Combining N-representability conditions on a budget: two C–H σ bonds and one C–O σ bond of methyl nitrite with its C–H7 bond stretched to 1.45 Å

Methyl nitrite (CH₃NO₂, SMILES CON=O, with its heavy atoms numbered from the left), with its C–H7 bond stretched from 1.09 to 1.45 Å. Bond lengths in Å: C–O2 1.42; C–H6 1.08. We keep 6 electrons in 6 localized RHF/6-31G* orbitals, and freeze the other 26. Filled in the mean field: 1 = σ(C–O2), 2 = σ(C–H6), 3 = σ(C–H7). Empty: 4 = σ*(C–H7), 5 = σ*(C–O2), 6 = σ*(C–H6).

H = Σ h_pq E_pq + ½ Σ (pq|rs)(E_pq E_rs − δ_qr E_ps), where E_pq = a_p†a_q + b_p†b_q, and a and b annihilate up and down electrons. Our bounds are for this finite model, defined by these rounded integrals, with h_pq = h_qp, (pq|rs) = (qp|rs) = (rs|pq) and all others zero. Repulsion integrals under 12 were replaced by their mean field. All energies are in millihartree.
h11 = −3380, h22 = −2954, h33 = −2579, h44 = −2139, h55 = −2348, h66 = −2034, h12 = −121, h13 = −86, h14 = −18, h15 = −148, h16 = −44, h23 = −107, h24 = −55, h25 = −79, h26 = −311, h34 = −396, h35 = −36, h36 = −15, h46 = 18, h56 = −17
(11|11) = 847, (11|22) = 387, (11|33) = 355, (11|44) = 376, (11|55) = 681, (11|66) = 387, (22|22) = 712, (22|33) = 375, (22|44) = 393, (22|55) = 448, (22|66) = 645, (33|33) = 579, (33|44) = 556, (33|55) = 396, (33|66) = 372, (44|44) = 574, (44|55) = 420, (44|66) = 391, (55|55) = 645, (55|66) = 445, (66|66) = 640
(14|14) = 12, (15|15) = 168, (23|23) = 16, (24|24) = 20, (25|25) = 27, (26|26) = 157, (34|34) = 161, (35|35) = 20, (36|36) = 16, (45|45) = 25, (46|46) = 19, (56|56) = 25
(11|12) = 13, (11|13) = 13, (11|14) = −17, (11|15) = −117, (11|25) = 39, (11|26) = 83, (11|34) = 97, (11|35) = 33, (11|36) = −13, (11|45) = 30, (11|46) = −22, (11|56) = 21, (22|15) = 76, (22|16) = 22, (22|34) = 109, (22|35) = −15, (22|36) = 27, (22|45) = −24, (22|56) = 15, (33|14) = 23, (33|15) = 64, (33|23) = 24, (33|24) = 27, (33|26) = 78, (33|56) = −18, (44|14) = 20, (44|15) = 67, (44|23) = 18, (44|24) = 21, (44|26) = 89, (44|56) = −14, (55|12) = 12, (55|15) = −24, (55|25) = 24, (55|26) = 106, (55|34) = 120, (55|35) = 16, (55|46) = −19, (66|15) = 78, (66|16) = 17, (66|26) = −13, (66|34) = 110, (66|36) = 21, (66|45) = −18
(12|25) = 14, (12|56) = 12, (13|34) = 12, (14|15) = 18, (15|26) = 33, (15|34) = 34, (15|45) = −12, (16|56) = 14, (23|24) = 17, (23|26) = 12, (23|36) = 12, (23|46) = 13, (24|36) = 12, (24|46) = 16, (25|56) = 21, (26|34) = 43, (35|45) = 20, (36|46) = 16

What is the best lower bound on the energy E of the lowest singlet that we can find, if the conditions that we add to P, Q and G may cost 500 in all? The variational 2-RDM (two-electron reduced density matrix) lower bound, or bootstrap, is a semidefinite program. Its unknowns are the one- and two-body moments (expectation values), and it minimizes ⟨H⟩ under conditions that the true state meets. The moments that it finds, the minimizer, need not be those of any state. They can be taken real, and averaged over spin rotations. We start with the sum rules ⟨N⟩ = 6, ⟨E_pq N⟩ = 6⟨E_pq⟩ and ⟨S²⟩ = 0, and with ⟨O†O⟩ ≥ 0 for every O that removes two electrons (the P condition), adds two (Q) or moves one (G).

For orbital 1, say, α1 = a1†a1, β1 = b1†b1, α1′ = 1 − α1, n1 = E11, m1 = 2 − n1, S1 is its spin, and z1, s1 and d1 project on zero, single and double occupation. A configuration lists the number of electrons in each orbital. The upper bound comes from a truncated configuration-interaction (CI) trial state, here multireference CISD (up to two electrons moved from 222000 or 220200), at −11310.783. Its main configurations, with their weights rounded down, are 222000 96.0%, 220200 2.3%, 202002 0.72%, 022020 0.55%, 211101 0.15%, 121110 0.06%. We build several such states with the help of full CI, which is affordable here, and pick one with a small error. Full CI also guides the search, by showing how much is left to gain. Numbers are computed in floating point unless they are called proved. Proved bounds are rounded outwards. Unproved energies and gains can be off by 1 in their last digit, as we round them so that they add up. Working uses the printed numbers, an expectation value given without working uses the unrounded moments, and a 0 may be a small number rounded.

P, Q and G give −11314.050, which leaves a gap of 3.267. We show a few of the moments, rounded, in units of 10⁻⁵. We mostly pick ones that differ a lot from the trial state's, or that a test below depends on.
moment | meaning | trial state | minimizer
z2 | σ(C–H6) empty | 765 | 934
m2n5 | holes in σ(C–H6) times electrons in σ*(C–O2) | 127 | 1045
n5n6 | electrons in σ*(C–O2) times electrons in σ*(C–H6) | 59 | 1023
S2·S3 | spin correlation of σ(C–H6) and σ(C–H7) | −98 | −90
S2·S4 | spin correlation of σ(C–H6) and σ*(C–H7) | 36 | 94
E62² | a pair from σ(C–H6) to σ*(C–H6) | −17073 | −18343
E32E64 | electrons from σ(C–H6) to σ(C–H7) and from σ*(C–H7) to σ*(C–H6) | −1732 | −2413
Against the trial state, the minimizer changes the terms of H that move no electrons by +5.05. Among the others, it saves most on moving a pair from σ(C–H6) to σ*(C–H6) (−1.99), then a pair from σ(C–O2) to σ*(C–O2) (−1.13), then a pair from σ(C–H7) to σ*(C–H7) (−0.96).
With K = n4 + n5 + n6 electrons excited, ⟨K(K − 1)⟩/⟨K⟩ would be 1 for double excitations alone. It is 1.04 in the trial state and 1.59 in the minimizer, whose excitations come in larger bunches.

Erdahl's T1 condition is ⟨O†O + OO†⟩ ≥ 0 for any sum O of products of three annihilators. The three-body terms cancel. T2 is like T1, but for products of a creator followed by two annihilators. The negative eigenvalues of the whole T1 matrix, over spin orbitals, add up to −8055 in those units, with most weight on products of the orbitals 234 (8%), 345 (7%), 346 (7%) and 125 (7%). Those of T2 add up to −39143, led by 2†34 (3%), 5†34 (3%), 1†34 (3%) and 3†15 (3%).

To find the numbered tests, we scan thousands of simple inequalities at the minimizer, and pick a few that it breaks, favouring short ones with a large estimated gain.

(1) This tests the amplitude for moving two electrons from σ(C–H6) and σ*(C–H7) to σ(C–H7) and σ*(C–H6) with the T2 operators u = b2†a2a6, v = b2†a3a4 and w = b3†a2a4, writing (u,v) for ⟨u†v + vu†⟩.
(u,u) = ⟨α2β2′α6 + α2′β2α6′⟩ = ⟨α2′ − α2′β2′ − α2′α6 + β2′α6⟩ = 1001 − 934 − 970 + 906 = 3
(v,v) = ⟨β2′α3α4 + β2α3′α4′⟩ = ⟨α3′ − β2′α3′ + β2′α4 − α3′α4⟩ = 2574 − 286 + 269 − 2565 = −8, which is already impossible
(w,w) = ⟨α2β3′α4 + α2′β3α4′⟩ = ⟨α2′ − α2′β3′ − α2′α4 + β3′α4⟩ = 1001 − 286 − 207 + 2496 = 3004
(u,v) = ⟨a2†a6†a4a3⟩ = −6
(u,w) = ⟨−a6†b3†b2a4⟩ = 506
(v,w) = ⟨−a3†b3†b2a2⟩ = −335
For O = 5u − 3v − w, (O,O) = 25(3) + 9(−8) + 3004 − 30(−6) − 10(506) + 6(−335) = −3883, which is impossible. The trial state gives 745. Mixing in 3883/4628 ≈ 84% of the trial state would repair it, so alone it can close at most that much of the gap.

(2) The spin of σ*(C–H7) can couple to σ(C–H6) only while that holds one electron, and S2·S4 is −¾ in a singlet and ¼ in a triplet. So S2·S4 ≤ ¼ s2.
⟨¼ s2 − S2·S4⟩ = ¼(133) − 94 ≈ −61, which is impossible. The trial state gives 23.

(3) The spin of σ(C–H6) can't pair fully with σ(C–H7) and σ*(C–H6) at once. They have spin j ≤ 1, and its product with a spin ½ is at least −(j + 1)/2. So S2·(S3 + S6) ≥ −s2.
⟨s2 + S2·S3 + S2·S6⟩ = 133 + (−90) + (−96) = −53, which is impossible. The trial state gives 29.8.

(4) W = S2·S6 − 2 S2·S4 vanishes unless σ(C–H6) has an unpaired electron. If only orbital 6 has one too, W ≥ −¾, and if only 4 has, W ≥ −½. If both have, W is −¼ in the quartet and ¼ ± ½√7 in the doublets. So, rounding down, W ≥ −(9/8) s2.
⟨(9/8) s2 + S2·S6 − 2 S2·S4⟩ = (9/8)(133) + (−96) − 2(94) ≈ −134, which is impossible. The trial state gives 86.

Braces limit O to some orbitals. Three sets in braces give the orbitals for each of O's three factors. Doublet or quartet limits O to that spin. We can ask that a few orbitals have a positive reduced density matrix, with only the electron numbers and spins that the other orbitals can complete. Its higher moments are new unknowns, shared with any other condition on those orbitals.
A condition's cost is its number of Lagrange multipliers: one for an equation or inequality, and r(r + 1)/2 for each spin block with r rows, which makes 2034 for P, Q and G. Its least eigenvalue is that of its matrix at the current minimizer, in the moments' units, with a row for each distinct product of operators. Its gain is the rise in the bound when we add it and solve again. A density matrix has a row for each allowed state. Higher moments are chosen to make the least eigenvalue as large as possible, even where kept conditions share them.
These are the candidates, each tried on its own. Some come from the tests. The others are of types drawn at random, with any orbitals picked from many choices for a large estimated gain, at this minimizer or at the one with another candidate added.
condition | cost | least eigenvalue | gain
(a) (1) alone | 1 | – | 0.537
(b) quartet T1 on {2,3,4,5,6} | 55 | −62 | 0.219
(c) density matrix of {2,3,6} | 105 | −8.3 | 0.241
(d) density matrix of {1,2,6} | 105 | −13 | 0.294
(e) T2 on {2,3}†{2,3}{4,6} | 172 | −203 | 0.711
(f) T2 on {3,4,5,6}†{1}{4,5} | 172 | −83 | 0.114
(g) T1 on {2,3,4,6} | 220 | −172 | 1.013
(h) T1 on {2,3}{4,6}{2,3,5,6} | 289 | −207 | 1.101

Do the gains add? We try some pairs.
conditions | cost | sum of their gains | gain together
(a) and (d) | 106 | 0.831 | 0.837
(a) and (f) | 173 | 0.651 | 0.569
(b) and (c) | 160 | 0.460 | 0.423
(b) and (d) | 160 | 0.513 | 0.487
(b) and (h) | 344 | 1.320 | 1.149
(c) and (d) | 210 | 0.535 | 0.495
(c) and (f) | 277 | 0.355 | 0.343
(c) and (g) | 325 | 1.254 | 1.053
(d) and (g) | 325 | 1.307 | 1.265
(d) and (h) | 394 | 1.395 | 1.287
(f) and (h) | 461 | 1.215 | 1.198
(g) and (h) | 509 | 2.114 | 1.257
Of these pairs, (g) and (h) overlap most, by 0.857. (a) and (d) help each other most, by 0.006.

These are all the combinations that fit the budget and leave no room for another candidate.
conditions | cost | sum of their gains | gain together
(a), (b), (c), (d) and (e) | 438 | 2.002 | 1.235
(a), (b), (c), (d) and (f) | 438 | 1.405 | 1.219
(a), (b), (c), (d) and (g) | 486 | 2.304 | 1.412
(a), (b), (c) and (h) | 450 | 2.098 | 1.219
(a), (b), (d) and (h) | 450 | 2.151 | 1.345
(a), (b), (e) and (f) | 400 | 1.581 | 1.055
(a), (b), (e) and (g) | 448 | 2.480 | 1.189
(a), (b), (f) and (g) | 448 | 1.883 | 1.270
(a), (c), (d) and (h) | 500 | 2.173 | 1.360
(a), (c), (e) and (f) | 450 | 1.603 | 0.849
(a), (c), (e) and (g) | 498 | 2.502 | 1.070
(a), (c), (f) and (g) | 498 | 1.905 | 1.141
(a), (d), (e) and (f) | 450 | 1.656 | 1.032
(a), (d), (e) and (g) | 498 | 2.555 | 1.289
(a), (d), (f) and (g) | 498 | 1.958 | 1.372
(a), (e) and (h) | 462 | 2.349 | 1.150
(a), (f) and (h) | 462 | 1.752 | 1.211
We keep (a), (b), (c), (d) and (g). Adding up the separate gains would have chosen (a), (d), (e) and (g), and lost 0.123.

The gap is now 1.855. What is still wrong with the minimizer?
moment | meaning | trial state | minimizer
d5 | σ*(C–O2) doubly occupied | 602 | 694
m1m3 | holes in σ(C–O2) times holes in σ(C–H7) | 144 | 775
m3n5 | holes in σ(C–H7) times electrons in σ*(C–O2) | 171 | 829
n4n5 | electrons in σ*(C–H7) times electrons in σ*(C–O2) | 149 | 782
E51² | a pair from σ(C–O2) to σ*(C–O2) | −14998 | −15563
Against the trial state, the minimizer changes the terms of H that move no electrons by +3.80. Among the others, it saves most on moving a pair from σ(C–O2) to σ*(C–O2) (−0.95), then a pair from σ(C–H6) to σ*(C–H6) (−0.90), then two electrons from σ(C–H6) and σ(C–H7) to σ*(C–H7) and σ*(C–H6) (−0.57).
⟨K(K − 1)⟩/⟨K⟩ is 1.33, against 1.04 in the trial state.

The negative eigenvalues of T1 add up to −4207, led by 135 (8%), 345 (7%), 234 (7%) and 246 (7%). Those of T2 add up to −20427, led by 4†15 (4%), 1†34 (4%), 3†15 (3%) and 5†34 (3%).

(5) W = 5 S1·S5 − 3 S2·S5 vanishes unless σ*(C–O2) has an unpaired electron. If only orbital 1 has one too, W ≥ −15/4, and if only 2 has, W ≥ −¾. If both have, W is ½ in the quartet and −4 or 3 in the doublets. So W ≥ −4 s5.
⟨4 s5 + 5 S1·S5 − 3 S2·S5⟩ = 4(117) + 5(−91) − 3(30) = −77, which is impossible. The trial state gives 96.

(6) This tests the amplitude for moving a pair from σ*(C–H7) to σ*(C–O2) with the T2 operators u = b4†a1a5, v = b3†a3a5 and w = b5†a1a4.
(u,u) = ⟨α1β4′α5 + α1′β4α5′⟩ = ⟨α5 + α1′β4 − α1′α5 − β4α5⟩ = 752 + 175 − 725 − 186 = 16
(v,v) = ⟨α3β3′α5 + α3′β3α5′⟩ = ⟨α3′ − α3′β3′ − α3′α5 + β3′α5⟩ = 2544 − 2421 − 218 + 197 = 102
(w,w) = ⟨α1α4β5′ + α1′α4′β5⟩ = ⟨α4 − α1′α4 + α1′β5 − α4β5⟩ = 2580 − 219 + 665 − 186 = 2840
(u,v) = ⟨−a3†b4†b3a1⟩ = 65
(u,w) = ⟨−a5†b5†b4a4⟩ = −453
(v,w) = 0
For O = 8u − 3v + w, (O,O) = 64(16) + 9(102) + 2840 − 48(65) + 16(−453) − 6(0) = −5586, which is impossible. The trial state gives 3130.

T2′ extends T2 by letting each of its two squares add its own single annihilators, on any of the same orbitals, to O.
Leaving out each addition in turn would lose 0.000, 0.106, 0.027, 0.226 and 0.295. So (1) could now be dropped. For comparison, P, Q and G would leave 0.854 with all of T1 at a cost of 2695, or 0.379 with all of T2′ at a cost of 30201.

For the conditions that we kept, the Lagrange multipliers write H as a constant plus terms with nonnegative expectation values (a sum-of-squares certificate, too long to print). Rounding them and the trial state, checking in exact arithmetic and rounding the result outwards proves −11312.639 ≤ E ≤ −11310.783.
Evaluating the certificate in the trial state shows where the remaining gap is, rounded so as to add up: 0.158 in P, 0.273 in Q, 0.937 in G, 0.008 in (1), 0.100 in quartet T1 on {2,3,4,5,6}, 0.034 in the density matrix of {2,3,6}, 0.154 in the density matrix of {1,2,6} and 0.191 in T1 on {2,3,4,6}. Full CI gives −11311.126, so 0.343 of the gap is the trial state's own error.